Density-matrix bounds for H₂NF and NO⁺ at infinite separation

A is fluoramine (H₂NF). The model geometry is Cs, with these bond lengths in Å: N–F 1.40; each N–H 1.03. Angles: H1–N–H2 104°, H1–N–F 103°. H_A is its Coulomb Hamiltonian in the natural orbitals of a ¹A′ CASSCF(4,4)/def2-SVP solution (Cs labels), with 7 inner orbitals (6 a′, 1 a″) kept full. It is counted from the determinant with occupations |2200⟩, at −154.8355 hartree.
1 (a′): σ(N–H); N 2p 53%, H 1s 34%
2 (a″): σ(N–H); N 2p 60%, H 1s 38%
3 (a″): σ*(N–H); H 1s 59%, N 2p 35%
4 (a′): σ*(N–H); H 1s 53%, N 2s 20%, non-valence 11%

B is the nitrosonium ion (NO⁺). The bond length is set to 1.06 Å. H_B is its Coulomb Hamiltonian in the natural orbitals of a ¹A₁ CASSCF(6,6)/def2-SVP solution (C2v labels), with 4 inner orbitals (4 a₁) kept full. It is counted from the determinant with occupations |222000⟩, at −128.7978 hartree.
5 (a₁): σ; O 2p 53%, N 2p 39%
6 (b₁), 7 (b₂): π; O 2p 62%, N 2p 36%
8 (b₁), 9 (b₂): π*; N 2p 60%, O 2p 35%
10 (a₁): σ*; N 2p 33%, O 2p 23%, N 2s 18%

E is the lowest energy, in millihartree (mEh), of H = H_A + H_B with 10 electrons, in any spin and shared in any way between these fixed orbitals. This finite model is defined by its integrals in double precision, and its lower bounds say nothing about the continuum. Does a lower bound for the whole equal the sum of those for the parts?

Energy bounds are rounded outwards (lower ones down, upper ones up). The gaps and percentages that follow come from the printed numbers.

⟨H⟩ is linear in the one- and two-electron density matrices (the moments), so its minimum under conditions that every state obeys is a lower bound, here certified in interval arithmetic. The minimizing moments are called the optimum. With annihilators a, occupations n = a†a and their total N, ⟨Y†Y⟩ ≥ 0 for any linear combination Y of monomials aa (D), a†a† (Q) or a†a (G). For aaa (T1) or a†aa (T2), the three-electron terms cancel in ⟨Y†Y + YY†⟩ ≥ 0. T2′ is ⟨Y†Y + CC†⟩ ≥ 0, where C is of type a†aa and Y adds single annihilators to it.

With 4 electrons, A's lowest singlet has the leading weights |2200⟩ 0.978, |1111⟩ 0.0093, |2020⟩ 0.0057, |0202⟩ 0.0051. With 6 electrons, B's lowest singlet has the leading weights |222000⟩ 0.932, |211110⟩ 0.019, |202200⟩ 0.015, |220020⟩ 0.015. H conserves N_A, the number of electrons on A, so each part can be bounded alone at each charge, by DQG from below and full CI from above.
N_A | charges | spins of the trial states | E_A in | E_B in | sum in
2 | H₂NF²⁺ + NO⁻ | 0, 1 | [1840.6, 1840.7] | [287.6, 293.9] | [2128.2, 2134.6]
3 | H₂NF⁺ + NO | 1/2, 1/2 | [617.8, 621.0] | [−270.0, −251.9] | [347.8, 369.1]
4 | H₂NF + NO⁺ | 0, 0 | [−47.441, −46.073] | [−170.874, −165.238] | [−218.315, −211.311]
5 | H₂NF⁻ + NO²⁺ | 1/2, 1/2 | [633.7, 644.4] | [1010.6, 1029.7] | [1644.3, 1674.1]
6 | H₂NF²⁻ + NO³⁺ | 1, 1 | [1800.3, 1800.4] | [2782.7, 2787.9] | [4583.0, 4588.3]
By the same method, the other splits lie above 5308. So −218.315 ≤ E ≤ −211.311, and this model's lowest split is H₂NF + NO⁺. T1 and T2′ on each part raise the lower bound to −212.408. The trial energy of H₂NF⁺ + NO is 580.411 mEh higher. This transfer energy is not the real species', since the orbitals were optimized for H₂NF + NO⁺, and favour those charges. The correlation energy, −E, is thus 211.311 mEh.

Now bound all 10 orbitals together, with spin-averaged moments and only ⟨X(N − 10)⟩ = 0 for X = 1 or a†a. The integer cuts are ⟨(N_A − j)(N_A − j − 1)⟩ ≥ 0 for whole j, which hold since no integer lies between j and j + 1. Gaps are to the numerically exact trial energy, −211.311. The last four columns are rounded, uncertified moments of each optimum.
conditions | E ≥ | gap over correlation energy | seconds | ⟨N_A⟩ | its variance | ⟨H_A⟩ | ⟨H_B⟩
DQ | −5170 | 2347% | 0.06 | 4.000 | −12.000 | −1578.3 | −3591.4
DQ, and variance ≥ 0 | −1153 | 446% | 0.07 | 4.000 | 0.000 | −117.2 | −1035.3
DQG | −221.15 | 4.7% | 0.2 | 3.979 | 0.001 | −38.2 | −182.9
DQG+T1 | −216.41 | 2.4% | 0.4 | 3.997 | 0.000 | −45.1 | −171.3
DQG, plus T1 and T2′ on each part | −213.110 | 0.85% | 0.5 | 3.997 | 0.000 | −44.5 | −168.6
DQG+T1+T2′ | −212.413 | 0.52% | 2.1 | 4.000 | 0.000 | −46.1 | −166.3
DQG and integer cuts | −218.61 | 3.5% | 0.2 | 3.999 | 0.001 | −47.0 | −171.6
DQG+T1+T2′ and integer cuts | −212.408 | 0.52% | 2.0 | 4.000 | 0.000 | −46.1 | −166.3

DQ allows a negative variance, which G forbids with Y = N_A − 4.000. Variance ≥ 0 alone brings 81% of G's gain. DQG on the whole is 2.835 mEh (1.3% of the correlation energy) below DQG on the parts. Its occupations are 1.97, 1.96, 0.03, 0.02, 1.98, 1.93, 1.93, 0.08, 0.08, 0.02, against 1.98, 1.98, 0.02, 0.02, 1.98, 1.94, 1.94, 0.06, 0.06, 0.02 in Ψ, the product of the two trial states, each averaged over its spin. The optimum has a fractional charge with less variance than any state could have: ⟨(N_A − 3)(N_A − 4)⟩ = 0.001 − 0.979×0.021 = −0.020. The integer cuts close 26% of the DQG gap, where T1 and T2′ close 89%. The line through A's lower bounds at 3 and 4 electrons passes under those at every other charge, shown or not, so H_A ≥ 617.8 − 665.241(N_A − 3). At ⟨N_A⟩ − 3 = 0.9786 that asks for −33.3, and the optimum's −38.2 breaks it. The line through B's lower bounds at 6 and 7 electrons passes under those at every other charge, shown or not, so H_B ≥ −170.874 − 99.126(N_B − 6). At ⟨N_B⟩ − 6 = 0.0214 that asks for −173.0, and the optimum's −182.9 breaks it.

The DQG optimum violates T1 within one part, for example on orbitals 1 [A: σ(N–H)], 2 [A: σ(N–H)] and 4 [A: σ*(N–H)]. For Y = a₄↓a₂↑a₁↑ (braces are anticommutators), {Y†, Y} = n₁↑n₂↑n₄↓ + (1−n₁↑)(1−n₂↑)(1−n₄↓) = 1 − n₁↑ − n₂↑ − n₄↓ + n₁↑n₂↑ + n₁↑n₄↓ + n₂↑n₄↓ has the mean 0.001 in Ψ, but −0.004 in that optimum. Adding this inequality gives E ≥ −220.56, closing 6.0% of the gap.

With the integer cuts, the DQG optimum violates T1 within one part, for example on orbitals 1 [A: σ(N–H)], 2 [A: σ(N–H)] and 4 [A: σ*(N–H)]. Take Y₁ = a₄↑a₂↓a₂↑ and Y₂ = a₄↑a₁↓a₁↑.
rounded mean of | Ψ | DQG
{Y₁†, Y₁} = n₂↑n₂↓n₄↑ + (1−n₂↑)(1−n₂↓)(1−n₄↑) = 1 − n₂↑ − n₂↓ − n₄↑ + n₂↑n₂↓ + n₂↑n₄↑ + n₂↓n₄↑ | 0.0108 | 0.0113
{Y₂†, Y₂} = n₁↑n₁↓n₄↑ + (1−n₁↑)(1−n₁↓)(1−n₄↑) | 0.0017 | −0.0003
{Y₁†, Y₂} = [n₄↑ + (1−n₄↑)]a†₂↑a†₂↓a₁↓a₁↑ = a†₂↑a†₂↓a₁↓a₁↑ | 0.0042 | 0.0044
The last column's −0.0003 for Y₂ is already impossible, and the cross term makes it worse. For Y = Y₁ − 2Y₂, ⟨Y†Y + YY†⟩ = 0.0113 − 4×0.0003 − 4×0.0044 = −0.0075, against 0.0008 in Ψ. Adding this 2×2 block gives E ≥ −218.48, closing 1.8% of the gap.

With the integer cuts, the DQG optimum violates T2 within one part, for example on orbitals 1 [A: σ(N–H)], 2 [A: σ(N–H)], 3 [A: σ*(N–H)] and 4 [A: σ*(N–H)]. Take Y₁ = a†₄↓a₄↑a₂↑ and Y₂ = a†₃↓a₄↑a₁↑.
rounded mean of | Ψ | DQG
{Y₁†, Y₁} = n₂↑n₄↑(1−n₄↓) + (1−n₂↑)(1−n₄↑)n₄↓ = n₄↓ + n₂↑n₄↑ − n₂↑n₄↓ − n₄↑n₄↓ | 0.0061 | 0.0047
{Y₂†, Y₂} = n₁↑(1−n₃↓)n₄↑ + (1−n₁↑)n₃↓(1−n₄↑) | 0.0017 | −0.0003
{Y₁†, Y₂} = −[n₄↑ + (1−n₄↑)]a†₂↑a†₃↓a₄↓a₁↑ = −a†₂↑a†₃↓a₄↓a₁↑ | 0.0032 | 0.0030
The last column's −0.0003 for Y₂ is already impossible, and the cross term makes it worse. For Y = Y₁ − 2Y₂, ⟨Y†Y + YY†⟩ = 0.0047 − 4×0.0003 − 4×0.0030 = −0.0085, against 0.0001 in Ψ. Adding this 2×2 block gives E ≥ −218.47, closing 1.9% of the gap. Some tries that closed less are left out.